A two-dimensional donor with Rashba coupling

In effective atomic units, H = ½p² + (σ_xp_y − σ_yp_x) − 1/r, with Pauli matrices σ. Enclose E, the lowest level with J_z = L_z + σ_z/2 = 5/2, in the 2D continuum.

Bounds are rounded outwards (lower ones down, upper ones up), and each ε up to which W ≥ 0 is proved is rounded down. Gaps and percentages come from the printed numbers.

Without the attraction, H₀ has the lowest band ½p² − √(p_y² + p_x²). Its minimum is at |p| = 1, where the energy is E₀ = −1²/2 = −0.5.

Absorbing the coupling into a matrix gauge field costs at most (1 + 1)/2, so the diamagnetic inequality gives E ≥ −2 − 1 = −3. Giving 0.14p² to the attraction puts its lowest level in this sector, n = 5/2, at −0.08/0.28. Then the band of H₀ − 0.14p² starts at −1²/1.44 = −25/36. Together, E ≥ −0.9802. From above, the trial function r² e^(−λr) with n, m, spin = 5/2, 2, ↑ has ⟨H⟩ = 0.5λ² − 0.4λ, and λ = 0.4 gives E ≤ −0.08.

To prove E ≥ ε, show that H − ε has no negative eigenvalue. For a share t of the kinetic energy, write H − ε = [t(p² + λ²)/2 − 1/r] + W. The bracket is diagonal in the Sturmians, which are Coulomb functions with the common exponent λ and ⟨1/r⟩ = 1. Its entries are tλn − 1, with n = radial nodes + |m| + ½, so only the first few are negative. If W ≥ 0, then W ≥ WP(PWP)⁻¹PW for any projector P (Aronszajn), and with P on a few Sturmians that leaves a finite matrix. For one function φ, with w = ⟨s, Wφ⟩ on each Sturmian s, the determinant changes sign, so that one negative eigenvalue is lifted, if ⟨φ, Wφ⟩ + Σw²/(tλn − 1) < 0. Sturmians left out of a table have w = 0.

Take t = 0.262, λ = 1.3 and ε = −0.899. Then the band of H₀ − 0.131p² starts at −1²/1.476 = −250/369. That is at least ε + tλ²/2 = −0.67761, so W ≥ 0. For the single Sturmian φ with n, m, spin = 5/2, 2, ↑,
  Wφ = [2.3985/r + 0.054 + (σ_xp_y − σ_yp_x)]φ.
The table has each operator's element between s and φ at λ = 1. By scaling, w is their sum with the weights 0.054/1.3 ≈ 0.041538 and 1, plus 2.3985 for s = φ.
s (n, m, spin) | overlap | σ_xp_y − σ_yp_x | w | tλn − 1 | w²/(tλn − 1)
5/2, 2, ↑ | 5/2 | 0 | 2.502 | −0.1485 | −42.15
7/2, 2, ↑ | −√5/2 | 0 | −0.04644 | 0.1921 | 0.011
7/2, 3, ↓ | 0 | √30/2 | 2.739 | 0.1921 | 39.05
The last column and ⟨φ, Wφ⟩ = 2.502 add up to −0.59 < 0. That lifts the bracket's only negative entry, so E ≥ −0.899.

A mixture φ = Σ c·s does better, at t = 0.23, λ = 1.3 and ε = −0.854. Then the band of H₀ − 0.115p² starts at −1²/1.54 = −50/77. That covers ε + tλ²/2 = −0.65965. With ⟨X⟩ for ⟨s, Xφ⟩ at λ = 1.3,
  w = ⟨s, Wφ⟩ = 1.001·n·c + 0.009⟨1⟩ + ⟨σ_xp_y − σ_yp_x⟩.
s (n, m, spin) | c | ⟨1⟩ | ⟨σ_xp_y − σ_yp_x⟩ | w | tλn − 1 | w²/(tλn − 1)
5/2, 2, ↑ | 10 | 19.231 | −21.909 | 3.289 | −0.2525 | −42.84
7/2, 2, ↑ | 0 | −5.936 | 0 | −0.05342 | 0.0465 | 0.061
7/2, 3, ↓ | −8 | −21.5385 | 28.8003 | 0.5785 | 0.0465 | 7.197
9/2, 2, ↑ | −2 | −6.9231 | 9.3985 | 0.3272 | 0.3455 | 0.3099
9/2, 3, ↓ | 0 | 6.602 | 0 | 0.05942 | 0.3455 | 0.010
11/2, 2, ↑ | 0 | 3.525 | 0 | 0.03173 | 0.6445 | 0.0016
11/2, 3, ↓ | 1 | 4.231 | −7.483 | −1.939 | 0.6445 | 5.834
13/2, 2, ↑ | 0 | 0 | −1.732 | −1.732 | 0.9435 | 3.179
13/2, 3, ↓ | 0 | −1.999 | 0 | −0.01799 | 0.9435 | 3.4e-4
Here Σ cw = 25.67 and the last column sums to −26.25. Their total is negative, so E ≥ −0.854.

Now P takes all Sturmians with n ≤ N. The upper bound is Rayleigh–Ritz's in the same shells, with its own λ, and both are checked in interval arithmetic.
N | functions | λ | t | lower | upper | gap/binding | seconds, given λ
5/2 | 1 | 1.3 | 0.262 | −0.899 | −0.08 | 2.4 | 0.009
7/2 | 3 | 1.3 | 0.244 | −0.872 | −0.806 | 0.19 | 0.009
9/2 | 5 | 1.3 | 0.235 | −0.8542 | −0.829 | 0.073 | 0.009
13/2 | 9 | 1.3 | 0.23 | −0.84610 | −0.8437 | 0.0070 | 0.008
17/2 | 13 | 1.3 | 0.23 | −0.845243 | −0.84504 | 5.9e-4 | 0.007
23/2 | 19 | 1.3 | 0.23 | −0.8451703 | −0.8451665 | 1.1e-5 | 0.008
31/2 | 27 | 1.3 | 0.23 | −0.845168770 | −0.845168752 | 5.2e-8 | 0.008
The binding energy obeys 0.345168752 ≤ E₀ − E ≤ 0.345168770, and relative gaps use its lower end. The earlier lower bounds fall short of the best upper one by 624% (diamagnetic inequality), 39% (shared kinetic energy), 16% (one-function projection) and 2.6% (mixture).

Perturbation theory from −2/25 adds −3 (|m| = 3) at second order. Its total, −3.08, is below the best lower bound by 647% of the binding energy.

At N = 23/2 and λ = 1.3, a small t leaves more Sturmians with tλn < 1, and a large t makes W ≥ 0 fail sooner:
t | 1/(tλ) | W ≥ 0 is proved up to ε = | lower
0.02 | 38.5 | −0.5272 | none found
0.06 | 12.8 | −0.5827 | none found
0.1 | 7.69 | −0.6401 | −0.845192
0.23 | 3.34 | −0.8438 | −0.8451703
0.46 | 1.67 | −1.3147 | −1.315

The best Ritz function's moments (uncertified), with the first trial's in brackets, are ⟨1/r⟩ ≈ 0.431 (0.160), ⟨r⟩ ≈ 2.63 (7.50), ⟨σ_xp_y − σ_yp_x⟩ ≈ −1.26 (0) and ⟨σ_z⟩ ≈ 0.0519 (1.00). The weights of abs(m) = 2 and 3 are 0.5260 and 0.4740.

Other levels, bounded the same way:
sector | level | lower | upper | level − E ≥ | ≤
J_z = 1/2 | 1 | −2.88286 | −2.88284 | −2.03770 | −2.03767
J_z = 3/2 | 1 | −1.08114 | −1.08113 | −0.23598 | −0.23596

The sector's lowest level of H + g(σ_xp_y − σ_yp_x) is concave in g, and its slope is the mean ⟨σ_xp_y − σ_yp_x⟩. So the chords between lower bounds at ±g and E ≤ −0.845168752 enclose that mean.
g | lower at g | lower at −g | mean ≥ | ≤
0.3 | −1.266540830 | −0.510575938 | −1.41 | −1.11
0.03 | −0.883392743 | −0.807812663 | −1.275 | −1.245
0.003 | −0.848952105 | −0.841394114 | −1.2612 | −1.2582